20 + 7 unequal charges on the sphere S² with the Riesz repulsion 1/r²

27 classical particles lie on the unit sphere in ℝ³: 20 of kind A with charge q = 1 and 7 of kind B with charge q = 3. A pair at chord distance r has the energy qq′ times 1/r². Enclose the lowest total energy E₀.

Bounds are rounded outwards (lower ones down, upper ones up). Unless stated otherwise, gaps come from the printed bounds, and shares of the gap are rounded so that they add up.

With t = x·y = 1 − r²/2, two unit charges have f(t) = 1/(2 − 2t). The zonal polynomials of S² are P₁ = t, P₂ = (3t² − 1)/2, P₃ = (5t³ − 3t)/2, P₄ = (35t⁴ − 30t² + 3)/8, … By the addition theorem, Σ_ij z_i z_j P_k(t_ij) ≥ 0 for any weights z.

First take z = q. Then any h = Σ c_k P_k ≤ f with c₁, c₂, … ≥ 0 gives E₀ ≥ [1681c₀ − 83h(1)]/2, as Σq = 41 and Σq² = 83. That is the Delsarte–Yudin problem for M = 1681/83 ≈ 20.253 equal particles. If their low multipoles vanished, a particle's partners would have Σ t^j = M⟨t^j⟩ − 1, with the uniform average ⟨t^j⟩, that is −1, 5.751, −1, 3.0506, −1, 1.8933, … The best h of degree m touches f at the nodes t of their Gauss or Radau rule, with weights w, and proves 41.5 Σ w f. The table skips some m, and uses the unrounded t and w.
m | t (w) | f(t) | lower bound
1 | −0.052 (19.25) | 0.4753 | 379
2 | −1 (4.77), 0.260 (14.48) | 0.2500, 0.6759 | 455
3 | −0.606 (9.46), 0.483 (9.8) | 0.3114, 0.9664 | 515.0
4 | −1 (2.07), −0.346 (9.59), 0.578 (7.59) | 0.2500, 0.3714, 1.184 | 542.4
5 | −0.800 (5), −0.104 (8.2), 0.638 (6.05) | 0.2778, 0.4527, 1.381 | 558.3
7 | −0.978 (1.25), −0.634 (5.45), 0.012 (7.11), 0.659 (5.44) | 0.2528, 0.3060, 0.5063, 1.466 | 562.9

A single h touches f at the same t for all pairs, whatever their charges. Instead give pairs of the kinds a and b their own h_ab = c_ab + Σ G_k[a, b] P_k ≤ f. If the matrices G_k are positive semidefinite, each multipole term T_k = ½ Σ_ij q_i q_j G_k[a_i, a_j] P_k(t_ij) is nonnegative, and E is a constant plus Σ_pairs qq′(f − h_ab) + Σ T_k. A certificate of degree 4, checked in interval arithmetic, is
h_AA = 0.83223 + 1.218 P₁ + 1.0077 P₂ + 0.6863 P₃ + 0.3143 P₄
h_AB = 0.81047 + 1.0761 P₁ + 0.8127 P₂ + 0.4708 P₃ + 0.1737 P₄
h_BB = 0.77518 + 0.9508 P₁ + 0.6555 P₂ + 0.3259 P₃ + 0.096 P₄
The G_k pass an exact positivity test, with determinants 8.3×10⁻⁵, 6.6×10⁻⁵, 0.0020, 1.1×10⁻⁶. The constant is qq′c_ab for each pair, less ½q² Σ_k G_k[a, a] for each particle:
E₀ ≥ 190 × 0.83223 + 420 × 0.81047 + 189 × 0.77518 − 10 × 3.2263 − 31.5 × 2.0282 = 548.87882.

Semidefinite programs give the best certificates. The middle columns are the dual optimum's nearest shell with at least 0.05 partners, as t (partners), and are uncertified.
degree | A around A | A around B | B around B | lower bound | seconds
1 | −0.001 (19) | −0.051 (20) | −0.104 (6) | 380 | 0.07
2 | 0.329 (13.54) | 0.26 (15.87) | 0.185 (4.22) | 457 | 0.1
4 | 0.671 (7.89) | 0.575 (7.22) | 0.461 (2.89) | 548.9 | 0.2
6 | 0.782 (4.51) | 0.659 (5.87) | 0.494 (2.13) | 578.03 | 0.3
9 | 0.802 (2.86) | 0.693 (6.61) | 0.529 (0.43) | 584.51 | 0.4
15 | 0.802 (2.78) | 0.696 (6.63) | 0.539 (0.24) | 584.82 | 0.8
24 | 0.802 (2.77) | 0.696 (6.63) | 0.537 (0.24) | 584.83 | 1.7

The best of 800 numerical descents (point group C1) has its nearest pairs in these ranges (up to four in a row).
pairs | t (partners) | energy of all such pairs
A around A | 0.84 to 0.77 (3.1), 0.65 to 0.64 (0.2), 0.49 to 0.22 (4.1), 0.07 to −0.99 (11.6) | 160.30
A around B | 0.73 to 0.63 (5.57), 0.28 to 0.03 (4.57), −0.12 to −0.54 (5.29), −0.6 to −0.98 (4.57) | 321.82
B around B | 0.56 to 0.55 (1.14), 0.14 to 0.01 (2), −0.14 (0.29), −0.33 (0.29) | 103.95
So 584.83 ≤ E₀ ≤ 586.07. Relative to the upper bound, the gap is 4.0% with a single h of degree 7, and with matrices 35% at degree 1, 22% at 2, 6.3% at 4, 1.4% at 6, 0.27% at 9, 0.21% at 15 and 0.21% at 24.

From unrounded values, the last gap comes from f − h on AA pairs (16%), f − h on AB pairs (14%), T₂ (11%), T₃ (10%) and other terms, each no larger (49% in all). In the degree-24 certificate, the top eigenvectors of G₁, G₂, …, times the charges, weight a B 2.44, 2.15, 1.83, 1.46, 1.04, 0.57, 0.02, −0.69 times as much as an A, against the charge ratio 3.